Inner projections for two particles on a sphere, with softened dipolar repulsion

Two spin-½ fermions on the surface of a sphere in ℝ³ have H = −½(∇₁² + ∇₂²) + V, with V = 30/(1 + r³) along the chord r, for unit radius. E is the lowest level of symmetry ¹Fᵉ, whose states are functions of r times (ζ₁z₂ − ζ₂z₁)(ζ₁² − ζ₂²), with ζ = x + iy.

Bounds are rounded outwards (lower ones down, upper ones up). Gaps come from the printed numbers.

Write the state as f(r) times the free state with orbital momenta 1 and 3. On f, H = 7 + K + V, and means ⟨…⟩ have the weight r⁵(4 − r²)² on [0, 2]. Here Krᵏ = ¼k(k + 10) rᵏ − k(k + 4) rᵏ⁻², so Kr² = −12 + 6r² and Kr³ = −21r + (39/4)r³. Its levels are 0, 6, 14, 24, … ⟨Krᵏ⟩ = 0 and ⟨r⟩ = 320/231 give ⟨r²⟩ = 2, ⟨r³⟩ = 1280/429, ⟨r⁴⟩ = 32/7, ⟨r⁵⟩ = 1024/143, ⟨r⁶⟩ = 80/7, ⟨r⁷⟩ = 4096/221, ⟨r⁸⟩ = 640/21 and ⟨r⁹⟩ = 16384/323.

Schwarz's inequality gives V ≥ |g⟩⟨g|/⟨g²/V⟩ for any g. Choosing g = (K − ε)f makes this weaker repulsion solvable: it lifts as many of K's levels above ε as the quadratic form G = ⟨fg⟩ + ⟨g²/V⟩ has negative directions. Try f = 1, with Kf = 0 and 1/V = (1 + r³)/30:
⟨(1 + r³)f²⟩ = ⟨1 + r³⟩ = 1 + 1280/429 = 1709/429.
So G = (1709/12870)ε² − ε, negative from 0 to 7.531. K's next level is 6, so this proves only E − 7 ≥ 6.

At ε = 7.31, two levels must be lifted:
f = 1 − 0.35r² − 0.052r³
g = −3.11 + 1.092r + 0.4585r² − 0.12688r³
⟨fg⟩ ≈ −0.3102
⟨g²/V⟩ ≈ 0.1251;
f = 1 + r² + 2.6r³
g = −19.31 − 54.6r − 1.31r² + 6.344r³
⟨fg⟩ ≈ −875.3684
⟨g²/V⟩ ≈ 875.2997.
G ≈ [[−0.1851, 0.00731], [0.00731, −0.0687]] is negative definite, so E − 7 ≥ 7.31. Bazley's projection on 1, 2, 4, 8 and 16 of K's eigenfunctions gives 6.000, 7.291, 7.310583, 7.310657945 and 7.310657961.

Building f from the first n of 1, r², r³, …, with Rayleigh–Ritz in the same, encloses E − 7. Gaps are relative to V's shift of this level, about 7.31.
n | lower | upper | gap | time
2 | 7.291 | 7.339 | 0.66% | 10 ms
3 | 7.31049 | 7.31074 | 0.0034% | 10 ms
4 | 7.310632 | 7.310670 | 0.00052% | 10 ms
6 | 7.31065784 | 7.31065798 | 1.9×10⁻⁶% | 20 ms
8 | 7.3106579534 | 7.3106579624 | 1.2×10⁻⁷% | 40 ms
So, with Bazley's lower bound, 14.310657961 ≤ E ≤ 14.3106579624.